A strict-correlation bound on the ground state of four electrons hopping on 10 sites of a face-centred cubic lattice

A finite lattice model has four spin-polarized electrons, at most one per site. With coordinates in units of 1/√2, the sites are A (0,1,0), B (2,1,0), C (1,2,0), D (3,2,0), E (2,3,0), F (2,0,1), G (1,1,1), H (2,2,1), J (1,3,1), K (2,3,2). The Coulomb pair energy 120/r is rounded to w = 120, 85, 69, 60, 54, 49 at squared distances r² = 1, 2, 3, 4, 5, 6. An attraction −w to each of G and H (−170 on the site itself) gives the rounded site energies v = A −189, B −240, C −240, D −189, E −189, F −205, G −290, H −290, J −205, K −189. With n_i counting the particles on site i, the Hamiltonian is Ĥ = T + Σ v_i n_i + W, where W is the total repulsion and T hops with amplitude −t = −30 along the bonds AC, AG, BC, BD, BF, BG, BH, CE, CG, CH, CJ, DE, DH, EH, EJ, FG, GH, HJ, HK, JK. E₀ is its lowest eigenvalue.

Bounds are rounded outwards (lower ones down, upper ones up). Gaps come from the printed numbers.

The pair energies are
   B   C   D   E   F   G   H   J   K
A 85 120  54  60  69 120  69  69  49
B    120 120  85 120 120 120  69  60
C         85 120  69 120 120 120  69
D            120  69  69 120  69  69
E                 54  69 120 120  85
F                    120  85  54  54
G                        120  85  69
H                            120 120
J                                120

Upper bounds. Without hopping, a best configuration (list of occupied sites) is ADGK, with repulsion 54 + 120 + 49 + 69 + 69 + 69 = 430 and site energy −857, so E₀ ≤ −427. A trial vector from diagonalizing 210 states gives E₀ ≤ −623.09, with ⟨n⟩ = A 0.52, B 0.26, C 0.26, D 0.44, E 0.25, F 0.59, G 0.46, H 0.30, J 0.27, K 0.66 (rounding makes them total 4.01). Gaps are relative to the 196.09 that hopping gains.

Lower bounds. For any potential u, Ĥ = (T + Σ (v_i + u_i) n_i) + (W − Σ u_i n_i). The first part describes free fermions, and is at least the sum of its lowest filled levels, which are rounded down here. The second is classical, and is at least its minimum over the 210 configurations.
1. Take u = 0. The filled levels sum to −389.53 − 296.92 − 249.14 − 236.52 = −1172.11. The classical minimum is 364, at ADFK. So E₀ ≥ −808.11 (gap 94%).
2. Take u = −v, which leaves bare hopping. The filled levels sum to −137.68 − 57.22 − 30.51 − 16.33 = −241.74. The classical minimum is 430 − 857 = −427, at ADGK (tied with AFHK and CDGK). So E₀ ≥ −668.74 (gap 23%).
3. Take the mean field of the trial occupations, Σ_{j≠i} w_ij ⟨n_j⟩, rounded and shifted: u = (17, 127, 128, 41, 82, 17, 105, 155, 89, 0). The filled levels sum to −279.16 − 220.37 − 189.72 − 183.37 = −872.62. The classical minimum is 532 − 388 = 144, at ABHJ. So E₀ ≥ −728.62 (gap 54%).
4. Maximize over u, which is Kohn–Sham theory with the strictly correlated functional, and round: u = (10, 73, 65, 17, 15, 12, 78, 99, 24, 0). The filled levels sum to −322.27 − 247.13 − 207.95 − 200.54 = −977.89. The classical minimum is 503 − 182 = 321, at ABHK (tied with ADFJ, AEFH, AFHJ, CDFK and CDGK). So E₀ ≥ −656.89 (gap 17%).

Before u is rounded, mixtures of the free ground states and of the classical minima share one density, A 0.41, B 0.28, C 0.33, D 0.41, E 0.32, F 0.47, G 0.51, H 0.32, J 0.33, K 0.61 (uncertified; rounding makes them total 3.99). The determinant of the filled levels is itself a trial state, with energy at most −613.9. The gap of 33.80 has two sources: the trial vector lies 6.16 above step 4's sum of levels and 27.64 above its classical minimum. Eight of the vector's likeliest configurations are
configuration | repulsion W | Σu | W − Σu above its minimum | probability
AFHK | 69 + 69 + 49 + 85 + 54 + 120 = 446 | 121 | 4 | 0.049
ADFK | 54 + 69 + 49 + 69 + 69 + 54 = 364 | 39 | 4 | 0.047
CDFK | 85 + 69 + 69 + 69 + 69 + 54 = 415 | 94 | 0 | 0.039
DFGK | 69 + 69 + 69 + 120 + 54 + 69 = 450 | 107 | 22 | 0.037
AEFK | 60 + 69 + 49 + 54 + 85 + 54 = 371 | 37 | 13 | 0.036
ADFJ | 54 + 69 + 69 + 69 + 69 + 54 = 384 | 63 | 0 | 0.032
ADGK | 54 + 120 + 49 + 69 + 69 + 69 = 430 | 105 | 4 | 0.029
EFGK | 54 + 69 + 85 + 120 + 54 + 69 = 451 | 105 | 25 | 0.028

Changing the hopping, with u optimized anew and each gap relative to that hopping's gain:
t | E₀ ≥, with u = 0 | E₀ ≥, best u | E₀ ≤ | gap
2 | −696.8 | −439.77 | −430.55 | 260%
8 | −707.0 | −485.21 | −462.35 | 65%
20 | −753.9 | −577.93 | −547.40 | 25%
30 | −808.2 | −656.89 | −623.09 | 17%
80 | −1168.8 | −1055.30 | −1016.33 | 6.6%
200 | −2126.0 | −2018.74 | −1977.83 | 2.6%